A quantum dot of 24 unit cubes in three layers

Layer 1:
· · · · ·
· · A · ·
B C D · ·
E F G H ·
I · · · ·

Layer 2:
· · J K ·
· · L M ·
· · N O ·
· · P Q ·
· · · · ·

Layer 3:
· · · · ·
· · R S ·
· · T U V
· · W X ·
· · · · ·

Layers are stacked along z, with x to the right and y up the page. Bound the lowest eigenvalue λ of the continuum −∇² in the union of A to X, with ψ = 0 on its surface. Then bound the probabilities of some well-occupied cubes.

Bounds, including those on probabilities, are rounded outwards (lower ones down, upper ones up). Gaps and the probabilities' ranges come from the printed bounds.

Enlarging the dot lowers λ, so the enclosing 5×5×3 box gives λ ≥ π²(1/25 + 1/25 + 1/9) ≥ 1.886. The ball of the same volume 24, with a radius just under 1.7895, lies lower too (Faber–Krahn), so λ ≥ π²/1.7895² ≥ 3.082. Along a wall-to-wall chord of length ℓ, the kinetic energy is at least π²/ℓ² per unit probability. Summed over the axis-parallel chords through a point, 1/ℓ² is 1/16 + 1/9 + 1/9 = 41/144 in G; 1/9 + 1/9 + 1/9 = 1/3 in D and T; 1/16 + 1/9 + 1/4 = 61/144 in L, N, P and Q; 1/9 + 1/9 + 1/4 = 17/36 in R, U, W and X; 1/16 + 1/4 + 1/4 = 9/16 in M and O; 1/9 + 1/4 + 1/4 = 11/18 in S; and no less in A, B, C, E, F, H, I, J, K and V. So λ ≥ 41π²/144 ≥ 2.810.

A plane section, which costs at least its own lowest level (certified separately), can replace two of the chords. Each cube then pays for its section and for the chord normal to it.

normal | sections and their lower bounds | a cheapest cube | λ ≥
x | ADGJLNPRTW 2.10; HKMOQSUX 3.41; BEI 10.96; CF 12.33; V 19.73 | G: 2.10 + π²/16 | 2.71
y | EFGHPQWX 3.47; BCDNOTUV 4.46; ALMRS 4.69; JK 12.33; I 19.73 | P: 3.47 + π²/16 | 4.08
z | JKLMNOPQ 3.08; RSTUVWX 3.26; ABCDEFGHI 3.33 | L: 3.08 + π²/9 | 4.17

The inscribed 2×3×2 box LMNOPQRSTUWX gives λ ≤ 11π²/18 ≤ 6.032. A better trial state mixes the normalized ground states of four boxes, each extended by zero: u₁ on LMNOPQRSTUWX (2×3×2, level 6.032), u₂ on ADGLNPRTW (1×3×3, level 12.07), u₃ on GHPQWX (2×1×3, level 13.44) and u₄ on TUV (3×1×1, level 20.84). Where they overlap, (∫uᵢuⱼ, ∫∇uᵢ·∇uⱼ) is (0.486, 2.27) for u₁u₂; (0.290, 1.36) for u₁u₃; (0.348, 1.63) for u₁u₄; (0.214, 1.01) for u₂u₃; (0.0918, 0.303) for u₂u₄. These are rounded to the safe side, and ψ = 20u₁ + 2u₂ + u₃ + u₄ has ∫ψ² ≥ 471.6232 and ∫|∇ψ|² ≤ 2801.812, so λ ≤ 5.941.

Hersch's method gives each shared face its own number p, and adds p∫ψ² over that face to the energy on one side and −p∫ψ² on the other, which changes nothing in total. Each cube then separates into intervals with these Robin coefficients at their ends (∞ at walls), and λ is at least the lowest cube's level. The table gives each interval's two coefficients and its ground state, with rounded constants and coordinates measured within the cube, and adds up the exact levels, each rounded down.

cube | x ends: ground state | y | z | level ≥
A | (∞, ∞): sin(πx) | (−0.8, ∞): sin(0.759(1−y)) | (∞, −2.3): sinh(2.25z) | 9.86 + 0.57 − 5.06 = 5.37
B | (∞, −2.6): sinh(2.57x) | (−0.1, ∞): sin(1.50(1−y)) | (∞, ∞): sin(πz) | −6.61 + 2.26 + 9.86 = 5.51
C | (2.6, −2.9): cosh(2.90x + 1.5) | (0.9, ∞): sin(1.99(1−y)) | (∞, ∞): sin(πz) | −8.42 + 3.97 + 9.86 = 5.41
D | (2.9, ∞): sin(2.44(1−x)) | (0, 0.8): cos(0.791y) | (∞, −1.4): sinh(1.14z) | 5.96 + 0.62 − 1.31 = 5.27
E | (∞, −2.5): sinh(2.46x) | (3.8, 0.1): sin(1.31y + 0.33) | (∞, ∞): sin(πz) | −6.08 + 1.72 + 9.86 = 5.50
F | (2.5, −2.2): sinh(2.20x + 1.4) | (∞, −0.9): sin(0.542y) | (∞, ∞): sin(πz) | −4.83 + 0.29 + 9.86 = 5.32
G | (2.2, 1.1): cos(1.57x − 0.95) | (∞, 0): sin(πy/2) | (∞, −0.9): sin(0.542z) | 2.44 + 2.46 + 0.29 = 5.19
H | (−1.1, ∞): sinh(0.553(1−x)) | (∞, ∞): sin(πy) | (∞, −2.1): sinh(2.03z) | −0.31 + 9.86 − 4.12 = 5.43
I | (∞, ∞): sin(πx) | (∞, −3.8): sinh(3.80y) | (∞, ∞): sin(πz) | 9.86 − 14.42 + 9.86 = 5.30
J | (∞, 0.2): sin(1.69x) | (−2.7, ∞): sinh(2.67(1−y)) | (∞, ∞): sin(πz) | 2.85 − 7.16 + 9.86 = 5.55
K | (−0.2, ∞): sin(1.43(1−x)) | (−2.6, ∞): sinh(2.57(1−y)) | (∞, ∞): sin(πz) | 2.05 − 6.61 + 9.86 = 5.30
L | (∞, 0.4): sin(1.79x) | (−0.6, 2.7): sin(0.529(1−y) + 0.19) | (2.3, 0.4): sin(1.34z + 0.53) | 3.20 + 0.28 + 1.78 = 5.26
M | (−0.4, ∞): sin(1.26(1−x)) | (−0.5, 2.6): sin(0.681(1−y) + 0.26) | (∞, 0.4): sin(1.79z) | 1.59 + 0.46 + 3.20 = 5.25
N | (∞, 0.3): sin(1.74x) | (0.5, 0.6): cos(1.00y − 0.46) | (1.4, 0.2): cos(1.09z − 0.91) | 3.03 + 1.00 + 1.18 = 5.21
O | (−0.3, ∞): sin(1.35(1−x)) | (0.3, 0.5): cos(0.861y − 0.34) | (∞, 0.1): sin(1.63z) | 1.82 + 0.74 + 2.66 = 5.22
P | (∞, 0.2): sin(1.69x) | (∞, −0.5): sin(1.17y) | (0.9, 0.3): cos(1.01z − 0.73) | 2.85 + 1.35 + 1.02 = 5.22
Q | (−0.2, ∞): sin(1.43(1−x)) | (∞, −0.3): sin(1.35y) | (2.1, 0.2): sin(1.21z + 0.52) | 2.05 + 1.82 + 1.46 = 5.33
R | (∞, −0.1): sin(1.50x) | (−0.5, ∞): sin(1.17(1−y)) | (−0.4, ∞): sin(1.26(1−z)) | 2.26 + 1.35 + 1.59 = 5.20
S | (0.1, ∞): sin(1.63(1−x)) | (−0.6, ∞): sin(1.05(1−y)) | (−0.4, ∞): sin(1.26(1−z)) | 2.66 + 1.10 + 1.59 = 5.35
T | (∞, −0.1): sin(1.50x) | (0.5, 0.5): cos(0.960y − 0.48) | (−0.2, ∞): sin(1.43(1−z)) | 2.26 + 0.92 + 2.05 = 5.23
U | (0.1, 3.8): sin(1.31(1−x) + 0.33) | (0.8, 0.6): cos(1.12y − 0.62) | (−0.1, ∞): sin(1.50(1−z)) | 1.72 + 1.24 + 2.26 = 5.22
V | (−3.8, ∞): sinh(3.80(1−x)) | (∞, ∞): sin(πy) | (∞, ∞): sin(πz) | −14.42 + 9.86 + 9.86 = 5.30
W | (∞, −0.1): sin(1.50x) | (∞, −0.5): sin(1.17y) | (−0.3, ∞): sin(1.35(1−z)) | 2.26 + 1.35 + 1.82 = 5.43
X | (0.1, ∞): sin(1.63(1−x)) | (∞, −0.8): sin(0.759y) | (−0.2, ∞): sin(1.43(1−z)) | 2.66 + 0.57 + 2.05 = 5.28

Hence λ ≥ 5.19, set by G, which beats the planes' 4.17. Subdividing tightens this. Each row below uses the optimal p on its grid for the lower bound, and Rayleigh–Ritz with piecewise triquadratic functions for the upper one. Graded parts grow as 1:3:5 from both ends.

parts per side | numbers p | functions | lower | upper | gap/upper | time
1 | 38 | 81 | 5.26 | 5.68 | 7.4% | 8 ms
2 equal | 440 | 1043 | 5.39 | 5.60 | 3.8% | 50 ms
4 equal | 4064 | 10215 | 5.485 | 5.580 | 1.7% | 0.9 s
4 graded | 4064 | 10215 | 5.509 | 5.574 | 1.2% | 1.2 s
6 graded | 14328 | 36731 | 5.537 | 5.570 | 0.59% | 15 s

Add a potential ±v where the ground state has probability P. As a trial state it gives λ(±v) ≤ λ ± vP, so with λ ≤ 5.570, Hersch's lower bounds on λ(+v) and λ(−v) confine P.

place | v | λ(+v) ≥ | λ(−v) ≥ | proved range of P | best trial state
N | 2 | 5.820 | 5.111 | 12.5% to 23.0% | 17.4%
O | 2 | 5.767 | 5.188 | 9.8% to 19.1% | 14.4%
U | 2 | 5.741 | 5.202 | 8.5% to 18.4% | 13.4%